Bounds on the spin states of a linear bridge between formally e_g² and e_g³ ions

The cluster has five orbitals and seven electrons, with model parameters in eV:
- ions A and B: orbitals z² and x²−y² at ε = −5.5, with z² raised by 0.3; U = 4, J = 0.8
- ligand L: orbital z at ε = −4; U = 4
Each atom has Σ εᵢnᵢ + U Σ nᵢ↑nᵢ↓, plus Kanamori's (U − 5J/2)nᵢnⱼ − 2J Sᵢ·Sⱼ + J(c†ᵢ↑c†ᵢ↓cⱼ↓cⱼ↑ + h.c.) for each pair of its orbitals. The hopping −t Σσ (c†ᵢσ cⱼσ + h.c.) has t = 0.8 for A(z²)–L(z) and B(z²)–L(z).

E(S) is this finite model's lowest energy with total spin S, measured from −21.3 eV, the rounded minimum without hopping. Which spin is lowest, and how much of the Hilbert space does a proof need?

Bounds are rounded outwards (lower ones down, upper ones up, after a tiny safety margin that can shift even round values). Differences and percentages come from the printed numbers.

Write n(s) for an atom with n electrons and spin s. The atomic multiplets used below are
- A and B: 1(1/2) at −5.5; 2(1) at −9.1; 2(0) at −7.554, −7.5 and −5.846; 3(1/2) at −8.2 and −7.9; 4(0) at −5.4
- L: 0(0) at 0; 1(1/2) at −4; 2(0) at −4

Sort the states of spin S into classes by the multiplet on each atom, merging classes that differ by a symmetry of the bond pattern. If a state's parts have lengths xₖ, then ⟨H⟩ ≥ Σ fₖxₖ² − 2Σ τₖₗxₖxₗ, where fₖ is class k's atomic energy and τₖₗ, for l < k, is the norm of the hopping between two classes. So this comparison matrix's lowest eigenvalue bounds E(S) from below. H also conserves the parity of the electron count in each of {A(z²), L(z), B(z²)}, A(x²−y²) and B(x²−y²), so each parity sector can have its own matrix, and E(S) is at least the least of their bounds. Numerically a lowest state lies in (even, odd, even) for S = 1/2 and 3/2. There the matrix has nine classes for S = 1/2 and three classes for S = 3/2.

class | A L B | f | τ to earlier rows, S = 1/2 | τ to earlier rows, S = 3/2 | x² at the bound, S = 1/2 | true weight
1 | 3(1/2) 2(0) 2(1) | 0 | – | – | 0.563 | 0.664
2 | 3(1/2) 1(1/2) 3(1/2) | 1.2 | 0.800 to 1 | 0.800 to 1 | 0.302 | 0.243
3 | 3(1/2) 2(0) 2(0) | 1.6 | 0.800 to 2 | no such state | 0.039 | 0.002
4 | 3(1/2) 2(0) 2(0) | 1.846 | 0.930 to 2 | no such state | 0.037 | 0.029
5 | 4(0) 1(1/2) 2(1) | 2.8 | 0.800 to 1 | 0.800 to 1 | 0.040 | 0.048
6 | 3(1/2) 2(0) 2(0) | 3.554 | 0.644 to 2 | no such state | 0.007 | 0.005
7 | 4(0) 1(1/2) 2(0) | 4.4 | 0.800 to 3 | no such state | 0.002 | 0.0004
8 | 4(0) 2(0) 1(1/2) | 6.4 | 0.980 to 5, 0.566 to 7 | no such state | 0.001 | 0.001
9 | 4(0) 0(0) 3(1/2) | 8 | 1.13 to 2, 0.980 to 5, 0.566 to 7 | no such state | 0.009 | 0.008

With their entries unrounded, the matrices' lowest eigenvalues are at least −0.801 and −0.556. Next, keep all states below a cut in f. Alone they give an upper bound. Keeping their coupling to the rest, whose own block is replaced by floors from its comparison matrix, gives a lower bound. For S = 1/2 the cuts keep 6, 22 and 30 of 40 states. The last row is a verified diagonalization, and the others took 0.09 s in all.

method | E(1/2) | E(3/2)
classes by charge alone | ≥ −1.233 | ≥ −0.889
classes by multiplet | ≥ −0.801 | ≥ −0.556
classes by multiplet and parity | ≥ −0.801 | ≥ −0.556
cut at 1 eV | [−0.801, 0.001] | [−0.556, 0.001]
cut at 3 eV | [−0.693, −0.607] | [−0.556, −0.555]
cut at 6 eV | [−0.692, −0.624] | [−0.556, −0.555]
all states | [−0.6911, −0.6910] | [−0.5554, −0.5553]

For S = 1/2 the multiplet bound in the sector shown misses the last row's upper end by 0.11 eV, or 16% of |E(1/2)|, which measures the gain from hopping. Making the true state's couplings between classes all negative changes nothing, so the slack comes from its parts not attaining the norms and floors. The ground state is a doublet, and the quartet is 135.6 to 135.8 meV higher. Given its upper bound, the rows down to classes by multiplet already exclude the other spin shown.

With every hopping scaled, the bound by multiplet and parity and a numerical eigenvector give these brackets.

factor | E(1/2) | E(3/2) | width/|E(1/2)|
0.25 | [−0.04829, −0.04729] | [−0.04616, −0.04615] | 2.1%
0.5 | [−0.199, −0.185] | [−0.17060, −0.17059] | 7.6%
1.5 | [−1.652, −1.411] | [−1.02404, −1.02403] | 17%
2 | [−2.617, −2.259] | [−1.52930, −1.52929] | 16%